A local average in the hard-core lattice gas on a two-dimensional net with coordination 5 and 6

The infinite net has sites A, B, C and D in each cell (x,y). The bonds are A–A(0,1), A–B(−1,0), A–C, A–C(0,−1), B–B(0,1), B–D, B–D(0,−1), C–C(0,1), C–D, C–D(0,−1), D–D(0,1) and their translates, where a bare letter means cell 0. Each site holds n = 0 or 1 particles. The Boltzmann weight has a factor (1 − nᵢnⱼ) for each bond. Bound ⟨nᵢ⟩ on site B, averaged over the lattice's symmetries, in any periodic Gibbs state.

Bounds are rounded outwards (lower ones down, upper ones up), and the gaps between them come from the printed numbers.

Averaging over lattice symmetries keeps a state Gibbs. In a Gibbs state any finite set of free sites has Boltzmann probabilities given its boundary (the Dobrushin–Lanford–Ruelle equations), but the boundary's distribution is unknown. So any quantity's average lies between its least and greatest conditional mean, and terms that average to zero by symmetry may be added to it first. The tables give these conditional means, with one boundary state for each distinct row of means, and in each ⟨X⟩ is the wanted average. Boundary states that break an exclusion, or leave the free sites no allowed state, cannot occur and are left out.

Let site 0 = A be free, with the boundary 1 = A(0,1), 2 = A(0,−1), 3 = B(−1,0), 4 = C, 5 = C(0,−1). Take X = n₀ and Y = (n₁ + n₂)/2. By symmetry ⟨X⟩ = ⟨Y⟩.
boundary | odds 0:1 | X | Y | X − (X − Y) | X − (1/3)(X − Y)
00000 | 1:1 | 1/2 | 0 | 0 | 1/3
00001 | 1:0 | 0 | 0 | 0 | 0
01000 | 1:0 | 0 | 1/2 | 0.500 | 0.167
11000 | 1:0 | 0 | 1 | 1.000 | 1/3
X − (X − Y) is least at 00000 and 00001, so ⟨X⟩ ≥ 0. X − (1/3)(X − Y) is greatest at 00000 and 11000, so ⟨X⟩ ≤ 1/3.

Let sites 0 = A and 1 = A(0,1) be free, with the boundary 2 = A(0,−1), 3 = B(−1,0), 4 = C, 5 = C(0,−1), 6 = A(0,2), 7 = B(−1,1), 8 = C(0,1). Take X = (n₀ + n₁)/2 and Y = (n₂ + n₆)/2. By symmetry ⟨X⟩ = ⟨Y⟩.
boundary | odds 00:01:10 | X | Y | X − (X − Y) | X − (1/7)(X − Y)
0000000 | 1:1:1 | 1/3 | 0 | 0 | 2/7
0000001 | 1:0:1 | 1/4 | 0 | 0 | 0.214
0000100 | 1:0:1 | 1/4 | 1/2 | 0.500 | 2/7
0001001 | 1:0:0 | 0 | 0 | 0 | 0
0001100 | 1:0:0 | 0 | 1/2 | 0.500 | 0.071
1000100 | 1:0:0 | 0 | 1 | 1.000 | 0.143
X − (X − Y) is least at 0000000, 0000001 and 0001001, so ⟨X⟩ ≥ 0. X − (1/7)(X − Y) is greatest at 0000000 and 0000100, so ⟨X⟩ ≤ 2/7.

Using every such identity gives a linear program for the boundary states' probabilities. Each row below adds one set of free sites, which replaces any that it contains. Gaps are relative to |⟨nᵢ⟩|, which is 0.194 at the last row's midpoint.
region added | unknowns | ⟨nᵢ⟩ ≥ | ⟨nᵢ⟩ ≤ | gap | time
each single site | 20 | 0.111 | 0.301 | 98% | 0.01 s
A, A(0,1) | 32 | 0.111 | 0.239 | 66% | 0.01 s
C(0,−1), A | 64 | 0.142 | 0.224 | 42% | 0.03 s
B(−1,0), A | 79 | 0.142 | 0.221 | 41% | 0.03 s
A, C, A(0,1) | 48 | 0.142 | 0.214 | 37% | 0.02 s
C(0,−1), A, C | 90 | 0.148 | 0.209 | 31% | 0.03 s
C(0,−1), A, C, A(0,1) | 117 | 0.170 | 0.208 | 20% | 0.04 s
A, C, A(0,1), C(0,1), A(0,2) | 112 | 0.180 | 0.206 | 13% | 0.03 s
D(0,−2), B(0,−1), C(0,−1), D(0,−1), A, C | 248 | 0.186 | 0.204 | 9.3% | 0.1 s
D(0,−2), B(0,−1), C(0,−1), D(0,−1), A, C, A(0,1) | 496 | 0.1886 | 0.1987 | 5.2% | 0.6 s

In row 10, the range is [0.0000, 0.5001] from one region and its own symmetries alone, [0.1613, 0.2273] with identities between single sites and [0.1852, 0.2025] with some of those between pairs. With an added weight w^(nᵢ) for each site, row 10 gives [0.1770, 0.1848] at w = 4/5, [0.1818, 0.1904] at w = 7/8, [0.1952, 0.2070] at w = 8/7 and [0.1994, 0.2125] at w = 5/4.